Two biased qubits with Heisenberg exchange, and one mode with transverse coupling

With Pauli matrices X, Y, Z and an untruncated oscillator a, in units of a's quantum,
H = 0.5(X₁ + Z₁ + X₂ + Z₂) − 0.5(X₁X₂ + Y₁Y₂ + Z₁Z₂) + a†a + (X₁ + 0.5X₂)(a + a†).
Bound the ground energy E from below, by sums of squares and by constraints on the ground state's moments.

Bounds are rounded outwards (lower ones down, upper ones up). Gaps and percentages come from the printed numbers.

H is real. A Ritz state with up to 16 quanta gives E ≤ −3.85248079, which is S ≈ 1.94 below the uncoupled level at −1.914. Dropping the square A†A with A = X₁ + 0.5X₂ + a leaves −1.25 + 0.5(X₁ + Z₁ + X₂ + Z₂) − 1.5X₁X₂ − 0.5(Y₁Y₂ + Z₁Z₂), so E ≥ −3.9201, a gap of 0.035 S.

Any other squares A†A may be dropped too, if what remains acts on the qubits alone. Letting A combine a, a† and qubit operators of the same symmetry gives −3.8563, closing 94% of that gap. Further terms in A, the best pair first, with the runners-up in brackets:
X₁X₂a and X₁X₂a†: −3.852508, 99.96% closed (in their place, the pair with X₂a would reach about −3.852594 and that with X₁a −3.852652).

Allowing every A that is linear in the oscillator is the same as minimizing ⟨H⟩ over moments of degree 2 with all ⟨A†A⟩ ≥ 0, and gives −3.85248082. An eigenstate also has ⟨[H, O]⟩ = 0.
A ground state has ⟨O†[H, O]⟩ ≥ 0 as well, since O cannot lower its energy. One case limits the fourth moment:
O = a²: ⟨2X₁a†²a + X₂a†²a + 2a†²a²⟩ ≤ 0.

In the table O runs over the products whose commutator fits the degree, and ⟨Oᵢ†[H, Oⱼ]⟩ is a positive matrix. A row keeps the bound from a subset of its constraints if that came out higher.
constraints | moments | lower bound | gap/S | time
degree 2: squares | 51 | −3.85248082 | 1.5e-8 | 10 ms
and [H, O] | 51 | −3.85248081 | 1.0e-8 | 10 ms
and O†[H, O] | 51 | −3.85248081 | 1.0e-8 | 40 ms
degree 4: squares alone | 125 | −3.85248082 | 1.5e-8 | 30 ms
and O†[H, O] for O = a² | 125 | −3.85248081* | 1.0e-8 | 40 ms
and [H, O] | 125 | −3.85248081* | 1.0e-8 | 40 ms
and O†[H, O] | 125 | −3.85248081* | 1.0e-8 | 0.2 s
*Proved, but the solver was too inaccurate to tell whether these constraints give more.
Squares of degree 4 alone gain nothing, as their quartic terms cannot cancel. The solver's residuals are bounded with the ground state's ‖aᵏψ‖ ≤ 1.5ᵏ, which follows from taking those powers for O. Maximizing ⟨H⟩ under the last row's constraints gives E ≤ −3.8524805 with no trial state.

With ⟨H⟩ held below the Ritz bound, the sixth row encloses these moments of the equal mixture of ground states:
moment | first row's optimum (uncertified) | proved
⟨X₁⟩ | −0.984 | [−0.9844, −0.9843]
⟨Z₁⟩ | −0.168 | [−0.1682, −0.1681]
⟨X₂⟩ | −0.969 | [−0.9693, −0.9692]
⟨Z₂⟩ | −0.240 | [−0.2402, −0.2401]
⟨X₁X₂⟩ | 0.954 | [0.9542, 0.9543]
⟨Y₁Y₂⟩ | −2e-4 | [−0.0002, −0.0001]
⟨Z₁Z₂⟩ | 0.043 | [0.0431, 0.0432]
⟨X₁a⟩ | −1.451 | [−1.4510, −1.4509]
⟨X₂a⟩ | −1.431 | [−1.4306, −1.4305]